The transverse-field Ising model on a polyhedron of 2 triangles and 8 quadrilaterals, at Γ = 3

With Pauli matrices on 11 sites, H = C − Γ Σ Xᵢ and C = Σ J ZᵢZⱼ over 19 bonds:
J = 1 on the path 1–2–…–11, 1–4, 1–9, 2–9, 3–8, 5–8, 5–9, 6–10, 7–11, 9–11
Bound the lowest energy E₀.

Bounds are rounded outwards (lower ones down, upper ones up), and the values g(b) are rounded down before they are summed. Errors come from the printed bounds.

C is least, −13, in 4 configurations, such as {1,3,5,7,10} down, which frustrates 2–9, 8–9, 9–11. So −13 − 11×3 = −46 ≤ E₀ ≤ −33, the energy with every X = 1. Give each site half of its bonds' energy, of size at most ½Σ|J|. Xᵢ anticommutes with that, so E₀ ≥ −8×√(3² + 1.5²) − 2×√(3² + 2²) − √(3² + 3²) ≥ −38.287.

No off-diagonal element is positive, so E₀ ≥ min Hψ/ψ over configurations, for any ψ > 0 (Barta). Take ψ = r^(C/2) with r = 0.8622. If flipping site i raises C by 2bᵢ, then Hψ/ψ = Σ g(bᵢ) with g(b) = −b/2 − 3×0.8622ᵇ, which is at least −4.233 at b = 6, −3.658 at 4, −3.423 at 3, −3.231 at 2, −3.087 at 1, −3 at 0, −2.98 at −1, −3.036 at −2, −3.181 at −3, −3.429 at −4, −4.303 at −6. The worst configuration at each value of C:
C | configurations | down spins of the worst | Hψ/ψ
−13 | 4 | {1,3,5,7,10} | g(4) + 6g(3) + g(2) + 2g(1) + g(0) ≥ −36.601
−11 | 8 | {1,3,5,7,9} | g(4) + 4g(3) + 2g(2) + 3g(1) + g(−1) ≥ −36.053
−9 | 46 | {3,5,7,9} | 2g(4) + 2g(3) + g(2) + 4g(1) + 2g(−1) ≥ −35.701
−7 | 120 | {1,3,5,7} | g(4) + 4g(3) + g(2) + 2g(1) + g(−1) + g(−2) + g(−3) ≥ −35.952
−5 | 172 | {1,3,7,10} | 4g(3) + 4g(1) + g(0) + g(−2) + g(−4) ≥ −35.505
−3 | 288 | {1,3,5,6} | 3g(3) + g(2) + 2g(1) + g(0) + 2g(−1) + g(−2) + g(−3) ≥ −34.851
−1 | 412 | {3,5,7} | g(4) + 2g(3) + g(2) + 2g(1) + 2g(−1) + 2g(−3) + g(−4) ≥ −35.66
1 | 368 | {2,4,6} | 3g(3) + 2g(1) + g(0) + 2g(−1) + g(−3) + 2g(−4) ≥ −35.442
3 | 278 | {3,4,6,7} | 4g(1) + 2g(0) + 4g(−1) + g(−6) ≥ −34.571
5 | 200 | {3,5} | g(4) + g(3) + g(1) + g(0) + 2g(−1) + 4g(−3) + g(−4) ≥ −35.281
7 | 86 | {4,6} | 2g(3) + g(0) + 4g(−1) + 2g(−3) + g(−4) + g(−6) ≥ −35.86
9 | 24 | {1,2,3} | 3g(1) + g(−1) + 2g(−2) + 4g(−3) + g(−4) ≥ −34.466
11 | 24 | {3,4} | 2g(1) + 2g(−1) + 2g(−2) + 4g(−3) + g(−6) ≥ −35.233
13 | 16 | {3} | g(3) + 2g(−1) + g(−2) + 5g(−3) + g(−4) + g(−6) ≥ −36.056
19 | 2 | {} | 8g(−3) + 2g(−4) + g(−6) ≥ −36.609
So Barta's bound is E₀ ≥ −36.609.

The eigenvector certifies −34.55526 ≤ E₀ ≤ −34.55525. It has mean X ≈ 0.95, and weight ≈ 0.018 on the 4 minima of C. Optimized Barta and Rayleigh bounds, with sizes counted after symmetry, and errors from that upper end relative to the 1.55525 that it gains below −33:
  log ψ ∝ C (1 parameter): −36.600 (131%) and −34.524 (2.0%)
  a weight per bond (7 parameters): −36.180 (104%) and −34.528 (1.8%)
  + ZᵢZⱼ at distance 2 (15 parameters): −34.747 (12%) and −34.55452 (0.047%)
  + all ZᵢZⱼ (18 parameters): −34.685 (8.3%) and −34.55504 (0.014%)
  + any function of each bᵢ (26 parameters, 0.1 s): −34.602 (3.0%) and −34.55520 (<0.01%)
Minimizing ⟨H⟩ subject only to ⟨O†O⟩ ≥ 0 needs no enumeration. It gives −34.617 (4.0%; 58 moments) with O spanned by 1 and single Paulis, −34.617 (4.0%; 136 moments) with bond ZZ too and −34.5571 (0.12%; 917 moments, 0.8 s) with all bond strings.

The two simple lower bounds at other fields, each retuned, with wC shared out among the sites and the rest bounded by C's minimum:
Γ | w | anticommutation ≥ | r | Barta ≥ | E₀ ≤
0.25 | 0.15 | −15.04 | 0.53 | −13.83 | −13.39
1 | 0.55 | −21.13 | 0.714 | −18.39 | −16.27
10 | 1 | −111.74 | 0.9526 | −111.23 | −110.46